Borromean windows of AAABB and its parts, in Yukawa wells

Particles move in the three-dimensional continuum at zero total momentum, with H = Σkᵢpᵢ² + gΣxᵢⱼ v(rᵢⱼ), p = −i∇ and v(r) = −exp(−r)/r. Here k = ħ²/2m is 1 for A and 1/4 for B, and x is 1.3 for AA, 1 for AB and 0 for BB. Like particles are bosons. For AAA, AAB, ABB, AAAB, AABB and AAABB, numbered as written, bound the critical g above which H has negative spectrum. Which can be bound while none of their parts is?

Bounds are rounded outwards (lower ones down, upper ones up), which can only narrow a proved window. The table's ratios come from the printed bounds, and are also rounded outwards.

Counting nodes at zero energy shows that p² + gv first binds at g₀ ∈ [1.6798, 1.6799]. So a pair binds at g₀(kᵢ + kⱼ)/x, which is in [2.584, 2.585] for AA and [2.099, 2.100] for AB.
If the kinetic energy T is at least Σaᵢⱼpᵢⱼ², with each pᵢⱼ conjugate to rᵢⱼ, then H ≥ 0 for g ≤ g₀ min(a/x). The naive shares (kᵢ + kⱼ)/(number of bodies − 1) drop each pair's overall motion, and Hall and Post's (kᵢ + kⱼ)(mᵢ + mⱼ)/Σm do not. Better still, take a simplex with squared edges Dᵢⱼ, put (Dⱼₗ − Dᵢₗ)/2Dᵢⱼ of each spectator's pₗ into pᵢⱼ, match T whenever pᵢ = −pⱼ and the rest vanish, and tune D until a is nearly proportional to x. Shares and their equations are exact rationals, used unrounded, and decimals of a/x are rounded down. In the other direction, a trial state has negative energy above g = ⟨T⟩/⟨−Σxv⟩.

AAA. For AA, the naive a/x = 10/13 gives 1.292, and Hall and Post's 40/39 gives 1.722. A Gaussian with ⟨r²⟩ ≈ 4.05 has ⟨T⟩ ≤ 2.224 and ⟨Σxv⟩ ≤ −0.7998, so its energy is negative from g = 2.781.

AAB. For AA and AB, the naive a/x = (10/13, 5/8) gives 1.049, and Hall and Post's (20/39, 25/24) gives only 0.861. Edges D₁₂ = 25 and D₁₃ = 18 give p₁₂ = (p₁ − p₂)/2 and p₁₃ = (p₁ − p₃)/2 − (7/36)p₂. Matching needs
a₁₂ + 0.9645 a₁₃ ≈ 2
(1/4) a₁₂ + 1.0934 a₁₃ ≈ 1.25
so T ≈ 1.151 p₁₂² + 0.8800 (p₁₃² + p₂₃²). Now a/x ≥ (0.8855, 0.8800), and nothing binds up to 1.478. A Gaussian with ⟨r²⟩ ≈ (5.01, 3.65) has ⟨T⟩ ≤ 1.602 and ⟨Σxv⟩ ≤ −0.6686, so its energy is negative from g = 2.397.

ABB. For AB, the naive a/x = 5/8 gives 1.049, and Hall and Post's 25/36 gives 1.166. Edges D₁₂ = 301 and D₂₃ = 300 give p₁₂ = (p₁ − p₂)/2 − (1/602)p₃ and p₂₃ = (p₂ − p₃)/2. Matching needs
1.2517 a₁₂ + (1/4) a₂₃ ≈ 1.25
0.4967 a₁₂ + a₂₃ ≈ 0.5
so T ≈ 0.9978 (p₁₂² + p₁₃²) + 0.004415 p₂₃². Now a/x ≥ 0.9977, and nothing binds up to 1.675. A Gaussian with ⟨r²⟩ ≈ (4.05, 4.05) has ⟨T⟩ ≤ 1.112 and ⟨Σxv⟩ ≤ −0.4102, so its energy is negative from g = 2.711.

AAAB. For AA and AB, the naive a/x = (20/39, 5/12) gives 0.699, and Hall and Post's (0.4395, 25/28) gives 0.738. Edges D₁₂ = 14 and D₁₄ = 10 give p₁₂ = (p₁ − p₂)/2 and p₁₄ = (p₁ − p₄)/2 − (1/5)(p₂ + p₃). Matching needs
(3/2) a₁₂ + (49/50) a₁₄ = 2
(1/2) a₁₂ + (59/50) a₁₄ = 5/4
so T = (227/256) (p₁₂² + p₁₃² + p₂₃²) + (175/256) (p₁₄² + p₂₄² + p₃₄²). Now a/x ≥ (0.6820, 0.6835), and nothing binds up to 1.145. A Gaussian with ⟨r²⟩ ≈ (4.77, 3.46) has ⟨T⟩ ≤ 2.590 and ⟨Σxv⟩ ≤ −1.395, so its energy is negative from g = 1.857.

AABB. For AA and AB, the naive a/x = (20/39, 5/12) gives 0.699, and Hall and Post's (4/13, 5/8) gives only 0.516. Edges D₁₂ = 49, D₁₃ = 39 and D₃₄ = 33 give p₁₂ = (p₁ − p₂)/2, p₁₃ = (p₁ − p₃)/2 − (5/39)p₂ − (1/13)p₄ and p₃₄ = (p₃ − p₄)/2. Matching needs
a₁₂ + 1.5786 a₁₃ ≈ 2
(1/4) a₁₂ + 1.4737 a₁₃ + (1/4) a₃₄ ≈ 1.25
0.7160 a₁₃ + a₃₄ ≈ 0.5
so T ≈ 0.9039 p₁₂² + 0.6944 (p₁₃² + p₁₄² + p₂₃² + p₂₄²) + 0.002831 p₃₄². Now a/x ≥ (0.6952, 0.6943), and nothing binds up to 1.166. A Gaussian with ⟨r²⟩ ≈ (4.82, 3.87, 3.29) has ⟨T⟩ ≤ 2.041 and ⟨Σxv⟩ ≤ −1.082, so its energy is negative from g = 1.887.

AAABB. For AA and AB, the naive a/x = (5/13, 5/16) gives 0.524, and Hall and Post's (0.2797, 25/44) gives only 0.469. Edges D₁₂ = 52, D₁₄ = 40 and D₄₅ = 31 give p₁₂ = (p₁ − p₂)/2, p₁₄ = (p₁ − p₄)/2 − (3/20)(p₂ + p₃) − (9/80)p₅ and p₄₅ = (p₄ − p₅)/2. Matching needs
(3/2) a₁₂ + 1.69 a₁₄ = 2
(1/2) a₁₂ + 1.6230 a₁₄ + (1/4) a₄₅ ≈ 1.25
0.9009 a₁₄ + a₄₅ ≈ 0.5
so T ≈ 0.7145 (p₁₂² + p₁₃² + p₂₃²) + 0.5493 (p₁₄² + p₁₅² + p₂₄² + p₂₅² + p₃₄² + p₃₅²) + 0.005118 p₄₅². Now a/x ≥ (0.5495, 0.5492), and nothing binds up to 0.922. A Gaussian with ⟨r²⟩ ≈ (4.78, 3.72, 2.91) has ⟨T⟩ ≤ 3.008 and ⟨Σxv⟩ ≤ −2.014, so its energy is negative from g = 1.494.

Sums of correlated Gaussians (their number and time in brackets) give upper bounds. The last column is the critical g relative to the g at which one of the cluster's pairs first binds, so it is at most 1.
cluster | critical g ≥ | ≤, small basis | ≤, large basis | ratio
AAA | 1.722 | 2.102 (8, 0.3 s) | 2.093 (32, 4.0 s) | [0.666, 0.810]
AAB | 1.478 | 1.823 (8, 0.2 s) | 1.798 (32, 1.4 s) | [0.703, 0.857]
ABB | 1.675 | 1.966 (8, 0.2 s) | 1.949 (32, 1.1 s) | [0.797, 0.929]
AAAB | 1.145 | 1.525 (6, 0.3 s) | 1.500 (28, 6.8 s) | [0.545, 0.715]
AABB | 1.166 | 1.524 (10, 0.5 s) | 1.513 (48, 12 s) | [0.555, 0.721]
AAABB | 0.922 | 1.267 (6, 1.1 s) | 1.253 (28, 24 s) | [0.439, 0.597]
AAA is bound with no bound part for 2.093 < g ≤ 2.584. AAB is bound with no bound part for 1.798 < g ≤ 2.099. ABB is bound with no bound part for 1.949 < g ≤ 2.099. AAAB has negative spectrum before any pair does, but AAB is only excluded up to 1.478, so which of them binds first is undecided. AABB has negative spectrum before any pair does, but AAB is only excluded up to 1.478, so which of them binds first is undecided. AAABB has negative spectrum before any pair does, but AAAB is only excluded up to 1.145, so which of them binds first is undecided.